Smearing bounds for an electron gas

Point charges Z fill space on a rigid background of charge density −3/(4πr_s³), with Coulomb forces, in Hartree units. We bound the ground-state energy per particle, ε, at r_s = 0.6, 3, 15 and 100.

Species | Fixed share | Z | Principal masses | Statistics
A | 1 | 1 | 1, 1, 10 | Fermi, four flavours

Bounds are rounded outwards (lower ones down, upper ones up) unless marked "about". Gaps come from the printed numbers.

Following Lieb and Narnhofer, smear each charge over a radius R, with a share Q(y) of it within yR. By Newton's theorem that lowers the repulsion, and with the self-energies Z²α/R added the electrostatic energy is positive. Here α = (1 + ∫₀¹Q²/y² dy)/2. The background costs ZβR²/(2r_s³) more, with β = ∫₀¹y² dQ. The best R = r_s∛(Zα/β) bounds the potential energy by −cZ^(5/3)/r_s, where c = (3/2)∛(α²β).

(a) The density ∝ y³(1 + y)(1 − y³) has Q = (105/62)y⁶ + (45/31)y⁷ − (35/31)y⁹ − (63/62)y¹⁰, so Q²/y² = (11025/3844)y¹⁰ + (4725/961)y¹¹ + (2025/961)y¹² − (3675/961)y¹³ − (12915/1922)y¹⁴ − (2835/961)y¹⁵ + (1225/961)y¹⁶ + (2205/961)y¹⁷ + (3969/3844)y¹⁸. Then 2α = 1 + 11025/42284 + 1575/3844 + 2025/12493 − 525/1922 − 861/1922 − 2835/15376 + 1225/16337 + 245/1922 + 3969/73036 = 840774613/710202064, and β = 315/248 + 35/31 − 315/341 − 105/124 = 1715/2728. So ∛(α/β) = 0.9801 and c ≤ 0.9059.

(b) The density ∝ y²(1 + 4y³)(1 − y²) has Q = (14/11)y⁵ − (10/11)y⁷ + (35/11)y⁸ − (28/11)y¹⁰, so Q²/y² = (196/121)y⁸ − (280/121)y¹⁰ + (980/121)y¹¹ + (100/121)y¹² − (1484/121)y¹³ + (1225/121)y¹⁴ + (560/121)y¹⁵ − (1960/121)y¹⁶ + (784/121)y¹⁸. Then 2α = 1 + 196/1089 − 280/1331 + 245/363 + 100/1573 − 106/121 + 245/363 + 35/121 − 1960/2057 + 784/2299 = 59577400/50299821, and β = 10/11 − 70/99 + 28/11 − 70/33 = 62/99. So ∛(α/β) = 0.9815 and c ≤ 0.9051.

(c) The density ∝ (1 + 3y)(1 − y⁴) has Q = (56/95)y³ + (126/95)y⁴ − (24/95)y⁷ − (63/95)y⁸, so Q²/y² = (3136/9025)y⁴ + (14112/9025)y⁵ + (15876/9025)y⁶ − (2688/9025)y⁸ − (13104/9025)y⁹ − (15876/9025)y¹⁰ + (576/9025)y¹² + (3024/9025)y¹³ + (3969/9025)y¹⁴. Then 2α = 1 + 3136/45125 + 2352/9025 + 2268/9025 − 896/27075 − 6552/45125 − 15876/99275 + 576/117325 + 216/9025 + 1323/45125 = 25192528/19358625, and β = 168/475 + 84/95 − 56/285 − 252/475 = 728/1425. So ∛(α/β) = 1.084 and c ≤ 0.9005.

The uniform ball has α = β = 3/5 and c = 9/10, the best of these. Ideal Fermi seas, with the masses' geometric mean, bound the kinetic energy by about 0.32309/r_s². From above, fermions take the best of a Fermi sea, a polarized one and a polarized determinant of Gaussians on a bcc lattice.

r_s | 0.6 | 3 | 15 | 100
ε ≥, (a) | −0.613 | −0.2661 | −0.05896 | −0.009027
ε ≥, (b) | −0.612 | −0.2659 | −0.05891 | −0.009019
ε ≥, (c) | −0.604 | −0.2643 | −0.05860 | −0.008973
ε ≥, uniform balls | −0.603 | −0.2642 | −0.05857 | −0.008968
ε ≤ | 0.354 (sea) | −0.0821 (polarized) | −0.03818 (crystal) | −0.007703 (crystal)
best gap/(0.9/r_s) | 64% | 61% | 34% | 14%